Temple's inequality by Wick ordering in two dimensions

A particle in two dimensions has H = −∇² + V with V = x⁴ + x²y²/5 + x²y + y² (ħ²/2m = 1). E₀ is its lowest energy. Enclose E₀ from the mean and variance of H in a Gaussian.

Bounds are rounded outwards (lower ones down, upper ones up), and energy variances are rounded up. Gaps and percentages come from the rounded numbers as printed.

The ground state is unchanged by every reversal of coordinates that keeps V; let E₁ be the next such level. With V₀ = 25x²/36 + 25y²/36,
  V − V₀ = (x² + y/3 − 17/36)² + (1/5)(xy + 5x/6)² + x²/9 + (7/36)(y + 17/21)² − 3179/9072
V₀'s first such excited state is the one that grows as y times its Gaussian, at 5/6 + 5/6 + 5/3 = 10/3, so E₁ ≥ 10/3 − 3179/9072 > 29/10 = ρ. If E₁ ≥ ρ, then (H − E₀)(H − ρ) ≥ 0, so a state of mean energy η < ρ and variance σ² gives Temple's bounds η − σ²/(ρ − η) ≤ E₀ ≤ η.

If a Gaussian φ² gives x the variance α, the Wick powers :x²: = x² − α, :x³: = x³ − 3αx and :x⁴: = x⁴ − 6αx² + 3α² are orthogonal, with ⟨(:xⁿ:)²⟩ = n!αⁿ. Mixed powers are their products. In them, the constant term of Hφ/φ is η and the rest gives σ².

Take φ = e^(−x² − y²/2), with variances (1/4, 1/2). Then
  Hφ/φ = x⁴ + x²y²/5 + x²y − 4x² + 3
    = :x⁴: + (1/5):x²y²: + :x²y: − (12/5):x²: + (1/20):y²: + (1/4):y: + 177/80
  σ² = (3/32) + (1/5)²(1/16) + (1/16) + (12/5)²(1/8) + (1/20)²(1/2) + (1/4)²(1/2) ≤ 0.912
with 79% of that from :x²:. So η = 177/80 and E₀ ≥ 177/80 − 0.912/(29/10 − 177/80) = 19491/22000 > 0.88.

Take φ = e^(−3x²/4 − y²/2), with variances (1/3, 1/2). Then
  Hφ/φ = x⁴ + x²y²/5 + x²y − 9x²/4 + 5/2
    = :x⁴: + (1/5):x²y²: + :x²y: − (3/20):x²: + (1/15):y²: + (1/3):y: + 127/60
  σ² = (8/27) + (1/5)²(1/9) + (1/9) + (3/20)²(2/9) + (1/15)²(1/2) + (1/3)²(1/2) ≤ 0.475
with 62% of that from :x⁴:. So η = 127/60 and E₀ ≥ 127/60 − 0.475/(29/10 − 127/60) = 4259/2820 > 1.51.

So 1.51 ≤ E₀ ≤ 2.12, a gap of 30% of the zero-point energy. Numerically (uncertified) E₀ ≈ 2.054. On the same scale the lower bounds 0.88 and 1.51 miss it by 57% and 26%, and the upper bounds 2.22 and 2.12 by 8.1% and 3.2%.